Local energies for Rydberg atoms with blockade on a ring of seven sites

The bonds ⟨ij⟩ are 1–2, 1–7, 2–3, 3–4, 4–5, 5–6, 6–7. Each atom is 0 or 1 (excited, at energy δ), and bonded atoms are never both excited. Each allowed flip has amplitude −g. Enclose the lowest eigenvalue E₀ for
  (a) g = 1; δ = −2
  (b) g = 3; δ = 2
  (c) g = 2; δ = 1

Bounds are rounded outwards (lower ones down, upper ones up). Percentages come from the rounded numbers as printed.

(a) No off-diagonal element is positive, so by Perron–Frobenius some ground state is nonnegative and has every symmetry. Up to the site permutations (1 2 3 4 5 6 7) and (1 2)(3 7)(4 6), the amplitudes (with their weights) are ψ₁ on 0000000 (1), ψ₂ on 1000000 (7), ψ₃ on 1010000 (7), ψ₄ on 1001000 (7), ψ₅ on 1010100 (7). The weight w counts the configurations that share an amplitude. H is symmetric for the squared norm Σ wψ², and ⟨H⟩ = Σ wψ(Hψ)/Σ wψ². On the amplitudes, H acts as
  (Hψ)₁ = −7ψ₂
  (Hψ)₂ = −ψ₁ − 2ψ₂ − 2ψ₃ − 2ψ₄
  (Hψ)₃ = −2ψ₂ − 4ψ₃ − 2ψ₅
  (Hψ)₄ = −2ψ₂ − 4ψ₄ − ψ₅
  (Hψ)₅ = −2ψ₃ − ψ₄ − 6ψ₅
The row sums are −7, −7, −8, −7, −9, so E₀ ≥ −9 (Gershgorin).

For any positive ψ, the lowest level is a weighted average of the entry-by-entry ratios Hψ/ψ, as the overlap of ψ with that nonnegative ground state shows. So the least ratio is a lower bound (Barta), while ⟨H⟩ is an upper bound. ψ = (2, 2, 3, 2, 4) gives Hψ = (−14, −16, −24, −16, −32), with ratios −7, −8, −8, −8, −8. The least gives E₀ ≥ −8, and ⟨H⟩ = (−28 − 224 − 504 − 224 − 896)/(4 + 28 + 63 + 28 + 112) = −1876/235 ≤ −7.9829.

Hence −8 ≤ E₀ ≤ −7.9829, a gap of 0.86% of the trial energy's depth below the best unsymmetrized configuration (at −6). Numerically (uncertified) E₀ ≈ −7.9854, so the lower bound has 85% of the slack.

(b) Now
  (Hψ)₁ = −21ψ₂
  (Hψ)₂ = −3ψ₁ + 2ψ₂ − 6ψ₃ − 6ψ₄
  (Hψ)₃ = −6ψ₂ + 4ψ₃ − 6ψ₅
  (Hψ)₄ = −6ψ₂ + 4ψ₄ − 3ψ₅
  (Hψ)₅ = −6ψ₃ − 3ψ₄ + 6ψ₅
The row sums are −21, −13, −8, −5, −3, so E₀ ≥ −21.

ψ = (6, 3, 2, 2, 1) gives Hψ = (−63, −36, −16, −13, −12), with ratios −10.5, −12, −8, −6.5, −12. The least gives E₀ ≥ −12, and ⟨H⟩ = (−378 − 756 − 224 − 182 − 84)/(36 + 63 + 28 + 28 + 7) = −812/81 ≤ −10.0246.

ψ = (20, 10, 6, 5, 4) gives Hψ = (−210, −106, −60, −52, −27), with ratios −10.5, −10.6, −10, −10.4, −6.75. The least gives E₀ ≥ −53/5 = −10.6, and ⟨H⟩ = (−4200 − 7420 − 2520 − 1820 − 756)/(400 + 700 + 252 + 175 + 112) ≤ −10.1989.

ψ = (55, 27, 15, 13, 8) gives Hψ = (−567, −279, −150, −134, −81), with ratios of about −10.31, −10.33, −10, −10.31, −10.125. The least gives E₀ ≥ −31/3 ≥ −10.3334, and ⟨H⟩ = (−31185 − 52731 − 15750 − 12194 − 4536)/(3025 + 5103 + 1575 + 1183 + 448) ≤ −10.2696.

Hence −10.3334 ≤ E₀ ≤ −10.2696, a gap of 0.62% of the trial energy's depth below the best unsymmetrized configuration (at 0). Numerically E₀ ≈ −10.2708, so the lower bound has 98% of the slack.

(c) Now
  (Hψ)₁ = −14ψ₂
  (Hψ)₂ = −2ψ₁ + ψ₂ − 4ψ₃ − 4ψ₄
  (Hψ)₃ = −4ψ₂ + 2ψ₃ − 4ψ₅
  (Hψ)₄ = −4ψ₂ + 2ψ₄ − 2ψ₅
  (Hψ)₅ = −4ψ₃ − 2ψ₄ + 3ψ₅
The row sums are −14, −9, −6, −4, −3, so E₀ ≥ −14.

ψ = (6, 3, 2, 2, 2) gives Hψ = (−42, −25, −16, −12, −6), with ratios of about −7, −8.33, −8, −6, −3. The least gives E₀ ≥ −25/3 ≥ −8.3334, and ⟨H⟩ = (−252 − 525 − 224 − 168 − 84)/(36 + 63 + 28 + 28 + 28) = −1253/183 ≤ −6.8469.

ψ = (15, 8, 5, 4, 3) gives Hψ = (−112, −58, −34, −30, −19), with ratios of about −7.47, −7.25, −6.8, −7.5, −6.33. The least gives E₀ ≥ −15/2 = −7.5, and ⟨H⟩ = (−1680 − 3248 − 1190 − 840 − 399)/(225 + 448 + 175 + 112 + 63) = −7357/1023 ≤ −7.1915.

ψ = (87, 45, 26, 23, 15) gives Hψ = (−630, −325, −188, −164, −105), with ratios of about −7.24, −7.22, −7.23, −7.13, −7. The least gives E₀ ≥ −210/29 ≥ −7.2414, and ⟨H⟩ = (−54810 − 102375 − 34216 − 26404 − 11025)/(7569 + 14175 + 4732 + 3703 + 1575) ≤ −7.2063.

Hence −7.2414 ≤ E₀ ≤ −7.2063, a gap of 0.49% of the trial energy's depth below the best unsymmetrized configuration (at 0). Numerically E₀ ≈ −7.2067, so the lower bound has 99% of the slack.